Building the Kantorovich potential of four electrons on 11 sites of a face-centred cubic lattice

A finite lattice model has four electrons, at most one per site. With coordinates in units of 1/√2, the sites are A (1,0,0), B (5,0,0), C (0,1,0), D (2,1,0), E (4,1,0), F (1,2,0), G (3,2,0), H (3,1,1), J (5,1,1), K (2,2,1), L (4,2,1). The softened Coulomb pair energy 120/√(r² + 2) is rounded to w = 69, 60, 54, 49, 45, 40, 38, 36, 35, 31 at squared distances r² = 1, 2, 3, 4, 5, 7, 8, 9, 10, 13. The mean occupations are ρ = A 0.3, B 0.2, C 0.6, D 0.4, E 0.3, F 0.7, G 0.4, H 0.2, J 0.2, K 0.4, L 0.3. A plan is a mixture of configurations (lists of occupied sites) with these means, and V is the least mean repulsion of any plan. No quantum state with these occupations has less.

The pair energies are
   B  C  D  E  F  G  H  J  K  L
A 38 69 69 45 60 49 54 36 54 40
B    31 45 69 35 49 54 69 40 54
C       60 38 69 45 45 31 54 36
D          60 69 69 69 45 69 54
E             45 69 69 69 54 69
F                60 54 36 69 45
G                   69 54 69 69
H                      60 69 69
J                         45 69
K                            60

Given any potential u on the sites, call a configuration's repulsion minus its sum of u its net energy. If c is the lowest of the 330 net energies, averaging gives V ≥ c + Σ u_i ρ_i. Start from the potential of ρ less the one unit of charge nearest the site (its own first), rounded: u = A 155, B 119, C 149, D 185, E 155, F 170, G 173, H 173, J 124, K 176, L 149. The lowest are BCDK, CDEK, CDJK, with c = 299 − 119 − 149 − 185 − 176 = −330, so V ≥ −330 + 642.9 = 312.9.

If every lowest configuration has at most k electrons in a set S, but ρ(S) > k, raising u on S by δ gains δ(ρ(S) − k), until a fuller configuration ties. Each step scans many sets for an S with a large gain. It lists the configurations that are lowest, then one that ties with them soonest and its present net energy.
1. S = DFGL has ρ = 1.8 but gets 1 from BCDK, CDEK, CDJK. AFGJ has 2 there, at 295 − 155 − 170 − 173 − 124 = −327, so δ = 3. Now u = (155, 119, 149, 188, 155, 173, 176, 173, 124, 176, 152), c = −333, V ≥ 315.3.
2. S = CF has ρ = 1.3 but gets 1 from AFGJ, AFGL, BCDG, BCDK, CDEK, CDGJ, CDJK. CEFH has 2 there, at 320 − 149 − 155 − 173 − 173 = −330, so δ = 3. Now u = (155, 119, 152, 188, 155, 176, 176, 173, 124, 176, 152), c = −336, V ≥ 316.2.
3. S = BDEFGHJKL has ρ = 3.1 but gets 3 from AFGJ, AFGL, BCDG, BCDK, CDEK, CDGJ, CDJK, CEFH. BDFL has 4 there, at 302 − 119 − 188 − 176 − 152 = −333, so δ = 3. Now u = (155, 122, 152, 191, 158, 179, 179, 176, 127, 179, 155), c = −345, V ≥ 316.5.
4. S = FK has ρ = 1.1 but gets at most 1 from AFGJ, AFGL, BCDG, BCDK, BDFL, CDEK, CDGJ, CDJK, CEFH. AEFK has 2 there, at 327 − 155 − 158 − 179 − 179 = −344, so δ = 1. Now u = (155, 122, 152, 191, 158, 180, 179, 176, 127, 180, 155), c = −346, V ≥ 316.6.
5. S = CDFG has ρ = 2.1 but gets at most 2 from AEFK, AFGJ, AFGL, BCDK, BDFK, BDFL, CDEK, CDJK, CEFH. BCDG has 3 there, at 299 − 122 − 152 − 191 − 179 = −345, so δ = 1. Now u = (155, 122, 153, 192, 158, 181, 180, 176, 127, 180, 155), c = −348, V ≥ 316.7.
6. S = BCEFGJKL has ρ = 3.1 but gets 3 from AFGJ, AFGL, BCDG, BCDK, BDFG, BDFK, BDFL, CDEK, CDFL, CDGJ, CDJK, CEFH, CFGH. BCFG has 4 there, at 289 − 122 − 153 − 181 − 180 = −347, so δ = 1. Now u = (155, 123, 154, 192, 159, 182, 181, 176, 128, 181, 156), c = −351, V ≥ 316.8.

The lowest configurations can now be mixed into ρ, and such a plan attains the bound:
probability | configuration | repulsion | sum of u
0.2 | AFGL | 60 + 49 + 40 + 60 + 45 + 69 = 323 | 674
0.2 | CEFH | 38 + 69 + 45 + 45 + 69 + 54 = 320 | 671
0.1 | AFGJ | 60 + 49 + 36 + 60 + 36 + 54 = 295 | 646
0.1 | BCGK | 31 + 49 + 40 + 45 + 54 + 69 = 288 | 639
0.1 | BDFK | 45 + 35 + 40 + 69 + 69 + 69 = 327 | 678
0.1 | CDEK | 60 + 38 + 54 + 60 + 69 + 54 = 335 | 686
0.1 | CDFL | 60 + 69 + 36 + 69 + 54 + 45 = 333 | 684
0.1 | CDJK | 60 + 31 + 54 + 45 + 69 + 45 = 304 | 655
Hence V = 0.2·323 + 0.2·320 + 0.1·295 + 0.1·288 + 0.1·327 + 0.1·335 + 0.1·333 + 0.1·304 = 316.8, which is 82.64 below the mean field, Σ_{i<j} w_ij ρ_i ρ_j = 399.44. Relative to that 82.64, the gap was 4.7% initially, 1.8% after step 1, 0.36% after step 3 and 0.12% after step 5.

A state with this density exceeds V by its mean net energy above c. The next configurations are ABFG (1 above), AEFK (1 above), CDGL (1 above), CDKL (1 above), CEFG (1 above) and CFGJ (1 above), which ties with three others. So any state with this density, quantum or classical, whose repulsion is at most 316.9 has at least 90% of its probability on the 15 lowest ones.